A Jastrow factor for the transverse-field Ising model on a square with a triangular roof

Each site has a spin ½ with Pauli matrices X, Y, Z, and a string is a product of these. Enclose the lowest eigenvalue E₀ of
  (a) H = −Z₁Z₂ − Z₁Z₄ − Z₁Z₅ − Z₂Z₃ − Z₂Z₅ − Z₃Z₄ − 4X₁ − 4X₂ − 4X₃ − 4X₄ − 4X₅
  (b) H = −2Z₁Z₂ − 2Z₁Z₄ − 3Z₁Z₅ − 2Z₂Z₃ − 3Z₂Z₅ − Z₃Z₄ − 5X₁ − 5X₂ − 3X₃ − 3X₄ − X₅

Bounds are rounded outwards (lower ones down, upper ones up). Percentages come from the rounded numbers as printed.

(a) Call a bond broken if its ZZ term is positive, and let ψ be the product of a factor x for each broken bond. No off-diagonal element of H is positive, so the least value of Hψ/ψ is a lower bound (Barta). Flipping a spin multiplies ψ by x for each of its bonds that breaks, and by 1/x for each that heals. Divide the size of each ZZ coupling into shares for its first and second site. Then Hψ/ψ is a sum over sites of a field term, the coefficient of X times those factors, and a bond term, the shares of the broken bonds minus those of the others. Each site can be minimized separately. Take
bond | x | shares of its two sites
1–2 | 7/8 | 1/2, 1/2
1–4 | 7/8 | 1/2, 1/2
1–5 | 7/8 | 1/2, 1/2
2–3 | 7/8 | 1/2, 1/2
2–5 | 7/8 | 1/2, 1/2
3–4 | 7/8 | 1/2, 1/2
Each line names a site's bonds, and gives its field term plus its bond term for every pattern, in binary order with 1 for broken (00, 01, 10, 11 for two bonds):
  sites 1 (1–2, 1–4, 1–5) and 2 (1–2, 2–3, 2–5), x = (7/8, 7/8, 7/8), shares (1/2, 1/2, 1/2): −343/128 − 3/2, −7/2 − 1/2, −7/2 − 1/2, −32/7 + 1/2, −7/2 − 1/2, −32/7 + 1/2, −32/7 + 1/2, −2048/343 + 3/2; least −3067/686
  sites 3 (2–3, 3–4), 4 (1–4, 3–4) and 5 (1–5, 2–5), x = (7/8, 7/8), shares (1/2, 1/2): −49/16 − 1, −4, −4, −256/49 + 1; least −207/49
So E₀ ≥ −3067/686 − 3067/686 − 207/49 − 207/49 − 207/49 = −7414/343 ≥ −21.6152.

For an upper bound, take these blocks side by side (unnormalized, with Z = 1 on ↑):
  4|↑↑↑⟩ + 3|↑↑↓⟩ + 3|↑↓↑⟩ + 3|↑↓↓⟩ + 3|↓↑↑⟩ + 3|↓↑↓⟩ + 3|↓↓↑⟩ + 4|↓↓↓⟩ on sites 1, 2 and 5, with ⟨X₁⟩ = ⟨X₂⟩ = ⟨X₅⟩ = 42/43, ⟨Z₁⟩ = ⟨Z₂⟩ = 0, ⟨Z₁Z₂⟩ = ⟨Z₁Z₅⟩ = ⟨Z₂Z₅⟩ = 7/43
  |↑↑⟩ + |↑↓⟩ + |↓↑⟩ + |↓↓⟩ on sites 3 and 4, with ⟨X₃⟩ = ⟨X₄⟩ = 1, ⟨Z₃⟩ = ⟨Z₄⟩ = ⟨Z₃Z₄⟩ = 0
A term's mean is the product of its parts' means in the blocks. This gives ⟨H⟩ = −7/43 − 7/43 − 7/43 − 4·(42/43) − 4·(42/43) − 4 − 4 − 4·(42/43) = −869/43 ≤ −20.2093.

Hence −21.6152 ≤ E₀ ≤ −20.2093, a gap of 7.0% of the trial energy's depth below the spectrum's mean (at 0). Numerically (uncertified) E₀ ≈ −20.4074, so the lower bound has 86% of the slack.

(b) Take
bond | x | shares of its two sites
1–2 | 7/8 | 1, 1
1–4 | 3/4 | 1, 1
1–5 | 2/3 | 5/2, 1/2
2–3 | 3/4 | 1, 1
2–5 | 2/3 | 5/2, 1/2
3–4 | 4/5 | 1/2, 1/2
The site terms are
  sites 1 (1–2, 1–4, 1–5) and 2 (1–2, 2–3, 2–5), x = (7/8, 3/4, 2/3), shares (1, 1, 5/2): −35/16 − 9/2, −315/64 + 1/2, −35/9 − 5/2, −35/4 + 5/2, −20/7 − 5/2, −45/7 + 5/2, −320/63 − 1/2, −80/7 + 9/2; least −97/14
  sites 3 (2–3, 3–4) and 4 (1–4, 3–4), x = (3/4, 4/5), shares (1, 1/2): −9/5 − 3/2, −45/16 − 1/2, −16/5 + 1/2, −5 + 3/2; least −7/2
  site 5 (1–5, 2–5), x = (2/3, 2/3), shares (1/2, 1/2): −4/9 − 1, −1, −1, −9/4 + 1; least −13/9
So E₀ ≥ −97/14 − 97/14 − 7/2 − 7/2 − 13/9 = −1405/63 ≥ −22.3016.

For an upper bound, start from the state with X₁ = X₂ = X₃ = X₄ = X₅ = 1. With c = cos θ and s = sin θ, U = exp(iθG/2) has U†PU = cP + i·sPG if P anticommutes with G. Apply U in turn for
  G = Z₁Y₅, c₁ = 15/17, s₁ = 8/17
  G = Y₂Z₅, c₂ = 4/5, s₂ = 3/5
  G = Z₂Y₃, c₃ = 24/25, s₃ = 7/25
  G = Z₁Y₄, c₄ = 24/25, s₄ = 7/25
Only products of the fixed strings have nonzero means in the starting state, so ⟨Z₁Z₂⟩ = s₁s₂ = 24/85, ⟨Z₁Z₄⟩ = s₄ = 7/25, ⟨Z₁Z₅⟩ = s₁ = 8/17, ⟨Z₂Z₃⟩ = s₃ = 7/25, ⟨Z₂Z₅⟩ = s₂ = 3/5, ⟨Z₃Z₄⟩ = s₁s₂s₃s₄ = 1176/53125, ⟨X₁⟩ = c₁c₄ = 72/85, ⟨X₂⟩ = c₂c₃ = 96/125, ⟨X₃⟩ = c₃ = 24/25, ⟨X₄⟩ = c₄ = 24/25, ⟨X₅⟩ = c₁c₂ = 12/17. This gives ⟨H⟩ = −2·(24/85) − 2·(7/25) − 3·(8/17) − 2·(7/25) − 3·(3/5) − 1176/53125 − 5·(72/85) − 5·(96/125) − 3·(24/25) − 3·(24/25) − 12/17 ≤ −19.4597.

Hence −22.3016 ≤ E₀ ≤ −19.4597, a gap of 15% of the trial energy's depth below the spectrum's mean (at 0). Numerically E₀ ≈ −19.9880, so the lower bound has 81% of the slack.